Relaxation rate of a birth–death process with pairwise autocatalysis

A count n = 0, 1, 2, … rises by one at rate b(n) = 1 + n(n − 1) (inflow + pairwise autocatalysis) and falls by one at rate d(n) = 0.02n(n − 1)(n − 2) + 8n/(n + 4) (three-body loss + Michaelis–Menten removal). Bound the generator's gap Δ, with no cut-off on n.

Bounds are rounded outwards (lower ones down, upper ones up), and the constant B in Hardy's inequality is rounded up. Percentages come from the printed bounds.

For any observable f, the differences f(n+1) − f(n) decay under a tridiagonal matrix whose row n is −d(n), a(n) = b(n) + d(n+1), −b(n+1). Constants drop out, so its lowest level is Δ. A positive trial vector with successive ratios v(n) gives Chen's Barta-type bound Δ ≥ inf κ(n), κ = a(n) − d(n)/v(n−1) − b(n+1)v(n).
With v = 1, κ = (3n⁴ − 76n³ − 867n² − 2060n + 1600)/[50(n + 4)(n + 5)], and runs 1.6, −14/15, −3.12, −5.07, −6.84, −76/9, −109/11, −11.2, −12.4, −13.5, −14.4, −229/15, −16.0, −16.5, …. Its least value is further out, at n = 17, and gives no bound.

From π(n+1)/π(n) = b(n)/d(n+1), the equilibrium π runs 7.1×10⁻¹⁴, 4.4×10⁻¹⁴, 1.7×10⁻¹⁴, 1.4×10⁻¹⁴, 2.2×10⁻¹⁴, 5.0×10⁻¹⁴, 1.5×10⁻¹³, 4.9×10⁻¹³, 1.7×10⁻¹², 6.4×10⁻¹², 2.3×10⁻¹¹, 8.2×10⁻¹¹, 2.8×10⁻¹⁰, 9.2×10⁻¹⁰, 2.9×10⁻⁹, 8.7×10⁻⁹, 2.5×10⁻⁸, 6.9×10⁻⁸, 1.8×10⁻⁷, 4.5×10⁻⁷, 1.1×10⁻⁶, 2.5×10⁻⁶, …, with median 50 and peaks at 0 and 49. Hardy's inequality gives Δ ≥ 1/(4B), where B is the largest product of a tail's probability and the resistance Σ1/(πb) between it and the median. From the unrounded π, the largest on each side are 1.147×10⁻¹³ × 5.777×10¹³ for n ≤ 1 and 0.2105 × 0.04467 for n ≥ 56. So Δ ≥ 1/(4 × 6.63) ≥ 0.0377.

To force κ ≥ x, take p(n) = b(n+1)v(n) from the pivots p(n) = a(n) − x − b(n)d(n)/p(n−1). Long values of b, d and a are shown to five digits, but used unrounded:
n | b | d | a | p at x = 0.13, rounded down | at 0.131, up
0 | 1 | 0 | 2.6 | 2.47 | 2.469
1 | 1 | 1.6 | 11/3 | 2.8888 | 2.8877
2 | 3 | 8/3 | 1146/175 | 3.6492 | 3.6473
3 | 7 | 621/175 | 11.48 | 4.543 | 4.5385
4 | 13 | 4.48 | 839/45 | 5.6947 | 5.6811
5 | 21 | 254/45 | 28.2 | 7.2553 | 7.2045
6 | 31 | 7.2 | 2216/55 | 9.3971 | 9.1793
7 | 43 | 511/55 | 4129/75 | 12.409 | 11.4
8 | 57 | 904/75 | 72.618 | 17.122 | 12.221
9 | 73 | 5076/325 | 3259/35 | 26.394 | −0.31085
10 | 91 | 704/35 | 350/3 | 47.187 | –
11 | 111 | 77/3 | 143.4 | 82.893 | –
12 | 133 | 32.4 | 173.44 | 121.32 | –
13 | 157 | 40.438 | 206.90 | 154.44 | –
14 | 183 | 49.902 | 23172/95 | 184.65 | –
15 | 211 | 5787/95 | 284.6 | 214.86 | –
16 | 241 | 73.6 | 329.08 | 246.39 | –
17 | 273 | 9248/105 | 377.47 | 279.74 | –
18 | 307 | 104.47 | 429.89 | 315.11 | –
19 | 343 | 122.89 | 7297/15 | 352.57 | –
20 | 381 | 2152/15 | 547.32 | 392.15 | –
21 | 421 | 166.32 | 39817/65 | 433.88 | –
22 | 463 | 12452/65 | 682.33 | 477.77 | –
23 | 507 | 219.33 | 756.74 | 523.85 | –
24 | 553 | 249.74 | 24241/29 | 572.13 | –
25 | 601 | 8204/29 | 13799/15 | 622.63 | –
26 | 651 | 4784/15 | 31278/31 | 675.37 | –
27 | 703 | 11097/31 | 1103.12 | 730.37 | –
28 | 757 | 400.12 | 1202.5 | 787.67 | –
29 | 813 | 445.51 | 1307.3 | 847.29 | –
30 | 871 | 42012/85 | 49612/35 | 909.26 | –
31 | 931 | 19127/35 | 68999/45 | 973.62 | –
32 | 993 | 27104/45 | 1654.9 | 1040.4 | –
33 | 1057 | 661.86 | 1782.2 | 1109.6 | –
34 | 1123 | 725.24 | 1915.6 | 1181.4 | –
35 | 1191 | 792.58 | 2055 | 1255.8 | –
36 | 1261 | 864 | 2200.6 | 1332.9 | –
37 | 1333 | 939.62 | 2352.6 | 1412.7 | –
38 | 1407 | 1019.6 | 2510.9 | – | –
As p(37) ≥ b(38), continue with v = 1. Then κ(38 + j) − 0.13 ≥ (6j⁴ + 760j³ + 32909j² + 521455j + 1489538)/[100(j + 42)(j + 43)] ≥ 0, so Δ ≥ 0.13. The pivot −0.31085 shows that a finite block has a level at or below 0.131, so Δ ≤ 0.131.

The same two tests, with x optimized:
pivots kept | tail v | Δ ≥ | Δ ≤ | width over the best upper bound | seconds
2 | 1 | none | 1.77 | – | 0.1
5 | 1 | none | 0.351 | – | 0.1
7 | 1 | none | 0.157 | – | 0.1
9 | 1 | none | 0.1325 | – | 0.1
11 | 1 | none | 0.13051 | – | 0.1
14 | 1 | none | 0.13035 | – | 0.1
16 | 1 | none | 0.13035 | – | 0.1

So 0.13 ≤ Δ ≤ 0.13035, a width of 0.27% of the upper bound. Hardy reaches 29% of that bound. The test function n has ⟨b⟩/Var n ≈ 2487/50.3, about 379 times that bound (uncertified).